Ising network of six spins with a uniform cavity mode

With Pauli matrices X, Y, Z, and no cut-off on the quanta, whose energy is the unit,
H = h + a†a + gV(a + a†), g = 0.4,
h = 0.5(X₁ + X₂ + X₃ + X₄ + X₅ + X₆) + 0.25(Z₁Z₂ + Z₁Z₆ + Z₂Z₃ + Z₂Z₄ + Z₂Z₅ + Z₃Z₄ + Z₃Z₅ + Z₃Z₆ + Z₄Z₅),
V = Z₁ + Z₂ + Z₃ + Z₄ + Z₅ + Z₆.
Enclose the lowest energy E.

Bounds are rounded outwards (lower ones down, upper ones up). Gaps come from the printed numbers.

h has the lowest level −3.225. With |A|² = A†A, dropping |a + gV|² leaves h − 0.16V² ≥ −4.527, where
V² = 6 + 2(Z₁Z₂ + Z₁Z₃ + Z₁Z₄ + Z₁Z₅ + Z₁Z₆ + Z₂Z₃ + Z₂Z₄ + Z₂Z₅ + Z₂Z₆ + Z₃Z₄ + Z₃Z₅ + Z₃Z₆ + Z₄Z₅ + Z₄Z₆ + Z₅Z₆).
The bound ignores the commutators
C = [h, V] = −i(Y₁ + Y₂ + Y₃ + Y₄ + Y₅ + Y₆),
D = [V, C] = −2(X₁ + X₂ + X₃ + X₄ + X₅ + X₆),
C†C = 6 + 2(Y₁Y₂ + Y₁Y₃ + Y₁Y₄ + Y₁Y₅ + Y₁Y₆ + Y₂Y₃ + Y₂Y₄ + Y₂Y₅ + Y₂Y₆ + Y₃Y₄ + Y₃Y₅ + Y₃Y₆ + Y₄Y₅ + Y₄Y₆ + Y₅Y₆).

Eigenstates have ⟨[H, Va]⟩ = ⟨(C − V)a − gV²⟩ = 0. Adding cg times this and its adjoint turns the square into |a + g(1 − c)V − gcC|², and leaves h − g²[(1 + c²)V² − c(1 − c)D + c²C†C]. Its lowest level, a lower bound on E for any c, is at least −4.491 at c = 0.03, −4.473 at 0.05, −4.449 at 0.1, −4.458 at 0.15 and −4.501 at 0.2 (near the best of eleven values tried, 10 ms in all). For c = 0.1 the operator is
h − 0.1616V² + 0.0144D − 0.0016C†C = −0.9792 + 0.4712(X₁ + X₂ + X₃ + X₄ + X₅ + X₆) − 0.0032(Y₁Y₂ + Y₁Y₃ + Y₁Y₄ + Y₁Y₅ + Y₁Y₆ + Y₂Y₃ + Y₂Y₄ + Y₂Y₅ + Y₂Y₆ + Y₃Y₄ + Y₃Y₅ + Y₃Y₆ + Y₄Y₅ + Y₄Y₆ + Y₅Y₆) − 0.0732(Z₁Z₂ + Z₁Z₆ + Z₂Z₃ + Z₂Z₄ + Z₂Z₅ + Z₃Z₄ + Z₃Z₅ + Z₃Z₆ + Z₄Z₅) − 0.3232(Z₁Z₃ + Z₁Z₄ + Z₁Z₅ + Z₂Z₆ + Z₄Z₆ + Z₅Z₆).

The adiabatic bound works with the coordinate q = (a + a†)/2 instead. The zero-point energy of an oscillator of frequency κ gives a†a ≥ (1 − κ²)q² − (1 − κ)/2, and what is left can be minimized at each q. The lowest level of h + 0.8qV is concave in q, so it lies above its chords, and its slope is at most 4.8 in size. At q = 0, ±0.4, …, ±2.8 it is at least −3.225, −3.453, −4.124, −5.187, −6.563, −8.159, −9.886, −11.682. With κ = 0.05 the worst piece is 0.476 − 4.3175q + 0.9975q² − 0.475, at q ≈ 2.164, so E ≥ −4.671. A finer and wider grid gives −4.660 at κ = 0.05, and a coherent state at q = 2.1 gives E ≤ −4.171.

Ritz gives −3.452 with 1 quantum, −3.578 with 2, −3.806 with 4, −4.153 with 8 and −4.24785 with 16. From below, E ≥ x if every 64×64 pivot Fₙ = h + n − x − (n + 1)g²VFₙ₊₁⁻¹V is positive, where a completed square shows Fₙ ≥ n/2 for large n. With that and Ritz at 34 quanta, E is in [−4.2479952, −4.2479951] (0.1 s). Relative to the shift from h's level (≈ 1.02) the gaps are 27% (square), 20% (commutator) and 40% (adiabatic).

uncertified means | h | V² | D | C†C
lowest level at c = 0 | −1.04 | 21.80 | 8.55 | 2.33
at c = 0.1 | −0.72 | 23.77 | 7.88 | 2.66
Ritz state, with ⟨a†a⟩ ≈ 4.2 | 0.09 | 27.70 | 5.93 | 6.43

As g varies, with the lower bounds on the left:
g | square | commutator (c) | adiabatic (κ) | E | coherent state
0.1 | −3.261 | −3.248 (0.25) | −3.250 (0.95) | [−3.239, −3.238] | −3.224
0.2 | −3.380 | −3.324 (0.25) | −3.326 (0.8) | [−3.286, −3.285] | −3.224
0.3 | −3.646 | −3.518 (0.25) | −3.502 (0.45) | [−3.401, −3.400] | −3.224
0.4 | −4.527 | −4.449 (0.1) | −4.660 (0.05) | [−4.248, −4.247] | −4.171
0.6 | −10.976 | −10.967 (0.02) | −11.421 (0) | [−10.927, −10.926] | −10.916
0.8 | −20.923 | −20.920 (0.01) | −21.399 (0) | [−20.900, −20.899] | −20.896